Sums of squares for a spin-½ chain of period two with XXX, YZY and ZZ terms

Each cell n ∈ ℤ has two spins ½, with Pauli matrices (Xₙ, Yₙ, Zₙ) and (X′ₙ, Y′ₙ, Z′ₙ), and

H = Σₙ [X′ₙXₙ₊₁X′ₙ₊₁ − 0.5 Y′ₙZₙ₊₁Y′ₙ₊₁ − Z′ₙZₙ₊₁].

Bound the ground-state energy per cell, e, by writing H as a constant plus squares.

Bounds are rounded outwards (lower ones down, upper ones up), but values after ≈ are rounded to the nearest. Gaps come from the printed numbers.

Term by term, e ≥ −2.5. Anticommuting terms do better: (X′₁X₂X′₂ − 0.5Y′₁Z₂Y′₂ − Z′₂Z₃)² = 2.25, so e ≥ −1.5.

A square A†A has a nonnegative mean, and a Pauli string's lies in [−1, 1]. Write ≃ for equality once summed over translates.
A = 3 − 2Z′₂Z₃ + 2X′₁X₂X′₂ − Y′₁Z₂Y′₂ has A†A = 18 − 12Z′₂Z₃ + 12X′₁X₂X′₂ − 6Y′₁Z₂Y′₂ ≃ 18 − 12Z′₁Z₂ + 12X′₁X₂X′₂ − 6Y′₁Z₂Y′₂.
The summand of H is then ≃ (1/12) A†A − 3/2, so e ≥ −3/2 ≈ −1.5000. That does no better than the anticommuting sets.

Matrix-product states of bond dimension χ give e ≤ −1.4497 (χ = 2), −1.4516 (χ = 4) and −1.4517 (χ = 8 to 32). The best product state found has −1.0000, which puts the correlation energy at about 0.4517. Gaps to −1.4517 below are fractions of that.

A semidefinite program finds the best squares built from all strings, of limited length, in a window of sites (ordered 1, 1′, 2, …), with leftover terms of H bounded by their size:

most factors | most sites spanned | window | strings | e ≥ | gap | time
1 | 1 | 4 | 13 | −2.5 | 232% | 0.02 s
1 | 1 | 12 | 37 | −2.5 | 232% | 0.01 s
2 | 2 | 4 | 40 | −2.119 | 148% | 0.03 s
2 | 2 | 10 | 112 | −1.582 | 29% | 0.04 s
2 | 3 | 6 | 100 | −1.54101 | 20% | 0.05 s
3 | 3 | 4 | 112 | −2.042 | 131% | 0.04 s
3 | 3 | 6 | 208 | −1.489 | 8.3% | 0.08 s
2 | 3 | 10 | 184 | −1.541 | 20% | 0.06 s
3 | 3 | 8 | 304 | −1.466 | 3.2% | 0.1 s
3 | 3 | 12 | 496 | −1.466 | 3.2% | 0.2 s
3 | 4 | 6 | 397 | −1.489 | 8.3% | 0.2 s
4 | 4 | 6 | 640 | −1.489 | 8.3% | 0.3 s
4 | 4 | 8 | 1024 | −1.4587 | 1.5% | 0.6 s

So −1.4587 ≤ e ≤ −1.4517. The lower bound comes from the row (4, 4, 8), by a separate certificate that is not printed.

uncertified mean | best row's optimum | trial state
X′ₙXₙ₊₁X′ₙ₊₁ | −0.678 | −0.680
Y′ₙZₙ₊₁Y′ₙ₊₁ | 0.190 | 0.153
Z′ₙZₙ₊₁ | 0.686 | 0.695